Inner projections for two anyons with statistics parameter 2/3 in a trap, with inverse-quartic repulsion

Two anyons in a plane gain the phase exp(iπα), α = 2/3, on exchange, and their wavefunction vanishes at contact. They have H = ½(p₁² + p₂² + r₁² + r₂²) + V in oscillator units, with V = 20/r⁴ at distance r. E is the lowest level with relative angular momentum α and an unexcited centre of mass.

Bounds are rounded outwards (lower ones down, upper ones up). Gaps come from the printed numbers.

Write the state as f(r) times the free r^(2/3) exp(−r²/4). On f, H = 8/3 + K + V, and means ⟨…⟩ have the weight r^(7/3) exp(−r²/2). Here Krᵏ = k rᵏ − k(k + 4/3) rᵏ⁻², so Kr = −(7/3)/r + r and Kr² = −20/3 + 2r². Its levels are 0, 2, 4, … ⟨Krᵏ⟩ = 0 and ⟨r⟩ = μ = √2 Γ(13/6)/Γ(5/3) ≈ 1.695560 give ⟨r⁻¹⟩ = (3/7)μ, ⟨r²⟩ = 10/3, ⟨r³⟩ = (13/3)μ, ⟨r⁴⟩ = 160/9, ⟨r⁵⟩ = (247/9)μ, ⟨r⁶⟩ = 3520/27, ⟨r⁷⟩ = (6175/27)μ and ⟨r⁸⟩ = 98560/81.

Schwarz's inequality gives V ≥ |g⟩⟨g|/⟨g²/V⟩ for any g. Choosing g = (K − ε)f makes this weaker repulsion solvable: it lifts as many of K's levels above ε as the quadratic form G = ⟨fg⟩ + ⟨g²/V⟩ has negative directions. Try f = 1, with Kf = 0 and 1/V = r⁴/20:
⟨r⁴f²⟩ = ⟨r⁴⟩ = 160/9.
So G = (8/9)ε² − ε, negative from 0 to 1.125. Hence E − 8/3 ≥ 1.125.

At ε = 1.635, one level must be lifted:
f = 1 − 0.15r − 1.7r²
g ≈ 0.35/r + 9.69833 + 0.09525r − 0.6205r² (used unrounded)
⟨fg⟩ ≈ ⟨0.35/r + 9.64583 − 1.9545r − 17.122r² − 0.06885r³ + 1.05485r⁴⟩ ≈ −32.240
⟨g²/V⟩ ≈ ⟨0.006125r² + 0.339442r³ + 4.70622r⁴ + 0.0706591r⁵ − 0.601328r⁶ − 0.00591026r⁷ + 0.019251r⁸⟩ ≈ 32.206.
G ≈ −0.034 < 0, so E − 8/3 ≥ 1.635. Bazley's projection on 1, 2, 4, 8 and 16 of K's eigenfunctions gives 1.125, 1.635, 1.649, 1.6599 and 1.66704.

Building f from the first n of 1, r, r², …, with Rayleigh–Ritz in r, r², r³, …, encloses E − 8/3. Gaps are relative to V's shift of this level, about 1.67.
n | lower | upper | gap | time
2 | 1.43 | 1.73 | 18% | 10 ms
3 | 1.635 | 1.702 | 4.0% | 9 ms
4 | 1.663 | 1.676 | 0.78% | 10 ms
6 | 1.6655 | 1.6688 | 0.20% | 20 ms
8 | 1.66715 | 1.66789 | 0.044% | 30 ms
12 | 1.667457 | 1.667528 | 0.0043% | 50 ms
16 | 1.6674945 | 1.6674973 | 0.00017% | 0.097 s
24 | 1.667496015 | 1.667496090 | 4.5×10⁻⁶% | 0.23 s
So 4.334162681 ≤ E ≤ 4.334162757.